Sums of squares for the XZ chain in a field

Each site n ∈ ℤ has a spin ½, with Pauli matrices Xₙ, Yₙ, Zₙ, and

H = Σₙ [−XₙXₙ₊₁ − ZₙZₙ₊₁ − Zₙ].

Bound the ground-state energy per site, e, by writing H as a constant plus squares.

Bounds are rounded outwards (lower ones down, upper ones up), but values after ≈ are rounded to the nearest. Gaps come from the printed numbers, unless stated otherwise.

Term by term, e ≥ −3. Anticommuting terms do better: (−X₁X₂ − Z₂Z₃)² = 2, which leaves −Z₁, so e ≥ −1 − √2 ≥ −2.415.

A square A†A has a nonnegative mean, and a Pauli string's lies in [−1, 1]. Write ≃ for equality once summed over translates.
A = 11 − 6Z₂ − 4Z₁Z₂ − 4X₂X₃ has A†A = 189 + 48Z₁ − 132Z₂ − 88Z₁Z₂ − 88X₂X₃ ≃ 189 − 84Z₁ − 88X₁X₂ − 88Z₁Z₂.
The summand of H is then ≃ (1/88) A†A − 189/88 − (1/22) Z₁, so e ≥ −189/88 − 1/22 = −193/88 ≈ −2.1932.

A better choice:
B = 11 − 5Z₃ − X₁X₂ − X₂X₃ − 5Z₂Z₃ − 3X₃X₄ has B†B = 182 + 50Z₂ − 110Z₃ − 22X₁X₂ − 22X₂X₃ − 10Y₂Y₃ − 110Z₂Z₃ − 66X₃X₄ + 2X₁X₃ + 6X₂X₄ + 10X₁X₂Z₃ + 6X₁X₂X₃X₄ ≃ 182 − 60Z₁ − 110X₁X₂ − 10Y₁Y₂ − 110Z₁Z₂ + 8X₁X₃ + 10X₁X₂Z₃ + 6X₁X₂X₃X₄.
C = 2Z₄ − 10X₂X₃ − 10iY₂X₃ + 2X₃X₄ + X₄X₅ − 2iY₁X₃ has C†C = 213 − 200Z₂ + 40Y₁Y₂ − 40X₂X₄ + 4X₃X₅ − 40X₂X₃Z₄ − 20X₂X₃X₄X₅ ≃ 213 − 200Z₁ + 40Y₁Y₂ − 36X₁X₃ − 40X₁X₂Z₃ − 20X₁X₂X₃X₄.
The summand of H is then ≃ (1/110) B†B + (1/440) C†C − 941/440 + (1/110) X₁X₃ − (1/110) X₁X₂X₃X₄, so e ≥ −941/440 − 1/110 − 1/110 = −949/440 ≈ −2.1568.

A better choice:
D = 8 − Z₂ − 3Z₃ − X₁X₂ − X₂X₃ − 4Z₂Z₃ − 2X₃X₄ has D†D = 96 + 8Z₂ − 40Z₃ − 16X₁X₂ − 16X₂X₃ − 8Y₂Y₃ − 58Z₂Z₃ − 32X₃X₄ + 2X₁X₃ + 4X₂X₄ + 6X₁X₂Z₃ + 4Z₂X₃X₄ + 4X₁X₂X₃X₄ ≃ 96 − 32Z₁ − 64X₁X₂ − 8Y₁Y₂ − 58Z₁Z₂ + 6X₁X₃ + 6X₁X₂Z₃ + 4Z₁X₂X₃ + 4X₁X₂X₃X₄.
E = 3Z₄ − 12X₂X₃ − 12iY₂X₃ + 2X₃X₄ + 2X₄X₅ − 2iY₁X₃ has E†E = 309 − 288Z₂ + 48Y₁Y₂ − 48X₂X₄ + 8X₃X₅ − 72X₂X₃Z₄ − 48X₂X₃X₄X₅ ≃ 309 − 288Z₁ + 48Y₁Y₂ − 40X₁X₃ − 72X₁X₂Z₃ − 48X₁X₂X₃X₄.
F = 10Z₃ − 9Z₄ − 2iY₂X₃ − 2X₄X₅ − 2iX₁Y₃ has F†F = 193 + 40Y₂Y₃ − 180Z₃Z₄ − 40X₁X₃ − 40Z₃X₄X₅ ≃ 193 + 40Y₁Y₂ − 180Z₁Z₂ − 40X₁X₃ − 40Z₁X₂X₃.
G = 2Z₁ + X₁X₂ − 2Z₁Z₂ − X₂X₃ has G†G = 10 − 8Z₂ + 4Y₁Y₂ − 2X₁X₃ − 4Z₁X₂X₃ ≃ 10 − 8Z₁ + 4Y₁Y₂ − 2X₁X₃ − 4Z₁X₂X₃.
The summand of H is then ≃ 0.0156 D†D + 0.0013 E†E + 0.00052 F†F + 0.0104 G†G − 2.10366 − 0.0432 Z₁ − 0.0016 X₁X₂ − 0.0016 Z₁Z₂, so e ≥ −2.10366 − 0.0432 − 0.0016 − 0.0016 = −2.15006.

Matrix-product states of bond dimension χ give e ≤ −2.12533 (χ = 2) and −2.125689 (χ = 4 to 32). From its unrounded means, the best has ⟨D†D⟩ = 0.455, ⟨E†E⟩ = 4.96, ⟨F†F⟩ = 2.9 and ⟨G†G⟩ = 0.51. With their weights these contribute 0.0071 + 0.0064 + 0.0015 + 0.0053 = 0.0203 to its excess of about 0.0244 over −2.15006, and the leftover strings the rest. The best product state found has −2.000000, which puts the correlation energy at about 0.125689. Gaps to −2.125689 below are fractions of that.

A semidefinite program finds the best squares built from all strings, of limited length, in a window of sites, with leftover terms of H bounded by their size:

most factors | most sites spanned | window | strings | e ≥ | gap | time
1 | 1 | 4 | 13 | −2.332 | 164% | 0.02 s
1 | 1 | 12 | 37 | −2.311 | 147% | 0.03 s
2 | 2 | 4 | 40 | −2.1346 | 7.1% | 0.03 s
2 | 2 | 10 | 112 | −2.12582 | 0.10% | 0.2 s
2 | 3 | 6 | 100 | −2.12646 | 0.61% | 0.1 s
3 | 3 | 4 | 112 | −2.1346 | 7.1% | 0.08 s
3 | 3 | 6 | 208 | −2.12645 | 0.61% | 0.6 s
2 | 3 | 10 | 184 | −2.125724 | 0.028% | 0.6 s
3 | 3 | 8 | 304 | −2.125775 | 0.068% | 4 s
3 | 4 | 6 | 397 | −2.12645 | 0.61% | 3 s

So −2.125724 ≤ e ≤ −2.125689. The lower bound comes from the row (2, 3, 10), by a separate certificate that is not printed. The row (2, 3, 10) falls from −2.125724 to −2.12595 when the squares may not use Xₙ anywhere, −2.12592 without Yₙ, −2.125768 without XₙZₙ₊₁, −2.125768 without ZₙXₙ₊₁, −2.125742 without YₙZₙ₊₁ and −2.125742 without ZₙYₙ₊₁. Dropping XₙXₙ₊₁ or Zₙ alone widens its unrounded gap by under 9%. Other strings, which it uses no more than these, were not tested.

uncertified mean | best row's optimum | trial state
XₙXₙ₊₁ | 0.253 | 0.253
ZₙZₙ₊₁ | 0.936 | 0.936
Zₙ | 0.936 | 0.936
YₙYₙ₊₁ | −0.232 | −0.232
XₙXₙ₊₂ | 0.075 | 0.074
XₙXₙ₊₁Zₙ₊₂ | 0.232 | 0.232
ZₙXₙ₊₁Xₙ₊₂ | 0.232 | 0.232
XₙXₙ₊₁Xₙ₊₂Xₙ₊₃ | 0.075 | 0.074